Extinction rate of a population with infection and coalescence

Each site of an infinite chain is empty (0) or holds a particle (1). Strings of adjacent sites change as follows:
1 → 0 at rate 1
10 → 11 and 01 → 11 at rate 0.5 each
11 → 10 and 11 → 01 at rate 0.75 each
Bound the gap α above the empty state: the supremum of the rates at which the mean particle number decays exponentially from every finite start.

Bounds are rounded outwards (lower ones down, upper ones up). The percentage width comes from the printed bounds.

Let [w] count the occurrences of a pattern w, with * for any site, and let a prime denote the expected rate of change. Empty sites can be eliminated, as in [10] = [1] − [11]. Then
[1]′ = −2.5[11]
[11]′ = [1] − 4.5[11] + [1*1] − 2.5[111]
[1*1]′ = [11] − 2[1*1] − 2.5[111] + [1**1] − 1.25[1*11] − 1.25[11*1]
[111]′ = [11] + [1*1] − 8[111] + 0.5[1*11] + 0.5[11*1] − 2.5[1111]

Lower bounds. These equations need not close. It is enough to find a combination F, at least a multiple of the particle number, with F′ ≤ −γF in every finite configuration; then α ≥ γ.
- F = [1] has F′ = −2.5[11]. On the configurations 1, 11, 101, 111, 1001, 1011, 1101, 1111, −F′/F is 0, 1.25, 0, 1.67, 0, 0.83, 0.83, 1.88. In general −F′ = 2.5[11] ≥ 0, which does not show decay.
- F = 20[1] − 9[11] = 11[1] + 9[01] has F′ = −9[1] − 9.5[11] − 9[1*1] + 22.5[111]. On the configurations 1, 11, 101, 111, 1001, 1011, 1101, 1111, −F′/F is 0.45, 0.89, 0.68, 0.77, 0.45, 0.89, 0.89, 0.71. In general −F′ − 0.45F = 0.05[11] + 13.5[011] + 9[101] ≥ 0, so α ≥ 0.45.
- F = 10[1] − 6[11] − [1*1] + 2[111] = 5[1] + 3[01] + [001] + [010] has F′ = −6[1] + 3[11] − 2[1*1] + 1.5[111] − [1**1] + 2.25[1*11] + 2.25[11*1] − 5[1111]. On the configurations 1, 11, 101, 111, 1001, 1011, 1101, 1111, −F′/F is 0.60, 0.64, 0.74, 0.66, 0.65, 0.68, 0.68, 0.73. In general −F′ − 0.6F = 0.55[11] + 0.1[101] + 1.25[0101] + 0.05[0110] + [1001] + 1.25[1010] + 1.45[1111] ≥ 0, so α ≥ 0.6.

Upper bounds. Ending the process once its particles span more than 3 sites only speeds the decay. The shapes 1, 11, 101, 111 then have the generator G = [[−2,1,0,0], [3.5,−4.5,0,1], [2,0,−4,1], [0,3.5,2.5,−7]]. The vector f = (18, 22, 17, 19) has −Gf = (14, 17, 13, 13.5) ≤ 0.778f, so α ≤ 0.778. Widths 2, 4, 6, 9, 12 with f optimized give 1.00, 0.694, 0.645, 0.6340, 0.63302 (the last in 4 s).

An F with F′ ≥ −γF likewise gives α ≤ γ. Linear programs over the patterns up to each length, verified in integers, give:
length | α ≥ | α ≤ | seconds
1 | none | 2.50 | 0.2
2 | 0.450 | 1.15 | 0.2
3 | 0.617 | 0.779 | 0.2
4 | 0.6303 | 0.683 | 0.2
5 | 0.63261 | 0.653 | 0.3
6 | 0.63287 | 0.6411 | 0.4
8 | 0.63291 | 0.6345 | 6

So 0.63291 ≤ α ≤ 0.63302, a width of 0.017% of the upper bound. Of the lengths tried, 2 is the first to prove exponential extinction.